Stark shift of glycolonitrile at 150 kV/cm

Treat glycolonitrile (SMILES N#CCO), with the dihedral C–C–O–H near 65°, as a rigid rotor with principal axes a, b and c, ignoring nuclear spin and any torsion or inversion (whose tunnelling can average away a component of a real dipole). Its calculated dipole (B3LYP/def2-SVPD) is 2.47 D along the a axis, 1.33 D along the b axis and 1.28 D along the c axis. With no angular momentum about the field, a state is a function of the field's direction n = (x, y, z) in the frame (a, b, c). In GHz, with its rounded rotational constants, a coupling of 0.5034 per D·kV/cm and L = −i n×∇ on the unit sphere,

H = 33.6 L_x² + 4.82 L_y² + 4.37 L_z² − 187x − 100y − 97z.

Bound its lowest eigenvalue E, and how well 150 kV/cm orients the dipole. All claims are about this model, not about experiment.

Bounds, including derived ones and any figure marked "at least", are rounded outwards (lower ones down, upper ones up), and the field term's minimum is rounded down. Gaps and percentages come from the printed bounds.

The field term alone gives E ≥ −233.191. To use the kinetic energy, take Barta's bound E ≥ min Hψ/ψ with ψ = exp(k·n). The linear part of this local energy is (9.19k_x − 187)x + (37.97k_y − 100)y + (38.42k_z − 97)z, and the rest is −33.6(n×k)_x² − 4.82(n×k)_y² − 4.37(n×k)_z². Cancelling the linear part, with k ≈ (20.3, 2.63, 2.52), proves E ≥ −2376, worse than before. The better choice k = (2.9, 0.99, 0.96) has

Hψ/ψ ≈ −160.349x − 62.41y − 60.117z − 8.725x² + 25.093xy + 26.838xz − 67.717y² + 63.867yz − 73.468z².

Add 102.76(x² + y² + z² − 1), which is zero, and complete the squares:

94.03(x + 0.1334y + 0.1427z − 0.8526)² + 33.37(y + 0.9033z − 0.6146)² + 0.1482(z − 0.6202)² − 183.778.

Done in exact fractions, this gives E ≥ −183.78.

From above, k = (3.6, 1.24, 1.2) has |⟨n⟩| = coth 2|k| − 1/(2|k|) = 0.8747558, with |k| = 3.992192, and energy (0.8747558/3.992192)(4.595·3.6² + 18.985·1.24² + 19.21·1.2² − 187·3.6 − 100·1.24 − 97·1.2). Hence E ≤ −174.67.

For a convergent ladder, keep the spherical harmonics up to J, and within the rest replace the field term by its minimum, about −233.191. That lowers H and leaves only shell J + 1 coupled; higher shells lie above 4.37(J + 2)(J + 3) − 233.191. At J = 0 the coupled levels solve E = −187²/[3(−224.0 − E)] − 100²/[3(−195.2 − E)] − 97²/[3(−194.8 − E)], and the bound is the least of all these.

J | lower | Ritz (upper) | gap/|E| | time
0 | −281 | 0 | 160% | 6 ms
1 | −261 | −125 | 78% | 5 ms
2 | −233 | −161 | 41% | 6 ms
3 | −199 | −172 | 15% | 6 ms
4 | −176.4 | −174.7 | 0.97% | 8 ms
5 | −175.27 | −175.15 | 0.068% | 10 ms
6 | −175.1987 | −175.1920 | 0.0038% | 10 ms
7 | −175.19538 | −175.19505 | 0.00019% | 20 ms
8 | −175.19525 | −175.19522 | 1.7×10⁻⁵% | 20 ms

So the exponentials miss E by 4.9% from below and 0.30% from above, and the ladder passes them at J = 4 and J = 4. Second-order perturbation theory, −(187²/9.19 + 100²/37.97 + 97²/38.42)/3 = −1438, is too low by at least 1200. Harmonic libration about the field, with quanta 46.24 and 83.52, gives half their sum less 233.191, or −168.3, too high by at least 6.8. Taken alone, the dipole along a gives [−147.89, −147.88], the dipole along b gives [−50.372, −50.371] and the dipole along c gives [−47.902, −47.901]; their sum is too low by at least 70.

E is concave in the field, and its slope against the relative field is −√(187² + 100² + 97²)⟨cos⟩, for the angle between dipole and field. At 148.5 and 151.5 kV/cm it is at least −173.1901 and −177.2021, against at most −175.1952 midway. So (−173.1901 + 175.1952)/0.01 ≤ √(187² + 100² + 97²)⟨cos⟩ ≤ (−175.1952 + 177.2021)/0.01, and for glycolonitrile ⟨cos⟩ lies in [0.85985, 0.86063]. The last Ritz state has ⟨n⟩ = (0.783, 0.281, 0.27), uncertified, for a dipole along (0.802, 0.429, 0.416). The next eigenvalue of this H, 9.19 above E without a field, lies in [−124.7643, −124.7638] by the last row's matrices, which is 50.4309 to 50.4315 above it.

Gaps and ratios use the printed bounds unless stated. Intermediate decimals and uncertified values are each rounded from full precision. The comparisons with E use the table's best bounds, which are tighter than the worked exponentials'.